12 repelling beads joined by 11 springs into a tree

Classical beads a to l move in a plane. Each of the springs ab, bc, cd, ce, cf, cg, ch, ci, cj, ck, cl has the energy r²/2, and each of the 66 pairs of beads adds 1/r, r being their distance. Springs can cross. Enclose the lowest energy E₀.

Bounds are rounded outwards (lower ones down, upper ones up), the best c down, and energies in other dimensions up. Unless stated otherwise, gaps come from the printed bounds.

For any w > 0, 1/r ≥ m(w) − wr²/2 with m = (3/2)w^(1/3), and equality at w = 1/r³. Giving each pair a weight w leaves Σ m(w) plus a quadratic form in the positions, with the matrix Ω = L − L(w), where L is the springs' graph Laplacian and L(w) that of the weights. So Ω ⪰ 0 proves E₀ ≥ Σ m(w).

Equal weights. The degrees are 1, 2, 10, 1, 1, 1, 1, 1, 1, 1, 1, 1, and det(λ − L) = λ(λ − 1)⁸(λ³ − 14λ² + 34λ − 12). Its lowest nonzero root, 0.4251, must cover the eigenvalue 12w of L(w), so w = 0.03542 (rounded down) and E₀ ≥ 32.51.

Paths. There are 11, 46, 9 pairs at graph distances D = 1, 2, 3. Try w = c/D³. By Cauchy–Schwarz a pair's r² is at most D times the sum of r² along a shortest path, so it loads each spring there by c/D², shared equally among such paths. The loads, divided by c, are
bc: 1 + 10/4 + 9/9 = 4.5
cd ce cf cg ch ci cj ck cl: 1 + 9/4 + 1/9 = 3.3611
ab: 1 + 1/4 + 9/9 = 2.25
Loads up to 1 keep Ω ⪰ 0, so c ≈ 0.2222. The unrounded c gives m ≈ 0.9086, 0.4543, 0.3029 and E₀ ≥ 33.61. Testing Ω directly allows c = 0.3461, for 38.96.

Free weights. E is convex in the Gram matrix of the beads, so its minimum in 11 dimensions is easy to find, and its unrounded distances give the best w, here rounded down.
pairs | D | r | w | m | r in 2D
ab | 1 | 1.278 | 0.479 | 1.1736 | 1.29
bc | 1 | 1.941 | 0.136 | 0.7714 | 2.31
cd ce cf cg ch ci cj ck cl | 1 | 1.592 | 0.247 | 0.9411 | 1.05–2.00
ac | 2 | 3.219 | 0.0299 | 0.4656 | 3.60
bd be bf bg bh bi bj bk bl | 2 | 2.685 | 0.0516 | 0.5584 | 1.45–4.18
de df dg dh di dj dk dl ef eg eh ei ej ek el fg fh fi fj fk fl gh gi gj gk gl hi hj hk hl ij ik il jk jl kl | 2 | 2.363 | 0.0758 | 0.6348 | 1.18–3.63
ad ae af ag ah ai aj ak al | 3 | 3.795 | 0.0183 | 0.3953 | 2.66–5.44
Ω has the diagonal 0.326, 0.921, 7.611, 0.077, 0.077, 0.077, 0.077, 0.077, 0.077, 0.077, 0.077, 0.077, and exact elimination finds only the positive pivots 0.326, 0.09, 0.120, 0.0008, 0.0008, 0.0008, 0.0008, 0.0007, 0.0007, 0.0006, 0.0005. So E₀ ≥ 42.31. Weights of 14 digits (0.01 s) give 42.33, and with the best of 150 descents in 2D,
42.33 ≤ E₀ ≤ 47.09.

Relative to the upper bound, the gap is 31% with equal weights, 29% with paths, 17% with the best c and 10% with free weights. The relaxed optimum spans 9 dimensions (numerically), with Σx² = 13.8, 2.79, 2.79, 2.79, 2.79, 2.79, 2.79, 2.79, 2.79 along its principal axes. The trial has Σx² = 28.1, 13.6. Of the gap, from unrounded values, 0.2% is the quadratic form Ω, and the tangents lose 99.8%, led by the rows of de (70.2%), bd (14.9%) and cd (8.8%). The best energies found in 1D (60.51) and in 3D (43.98) obey the same bound.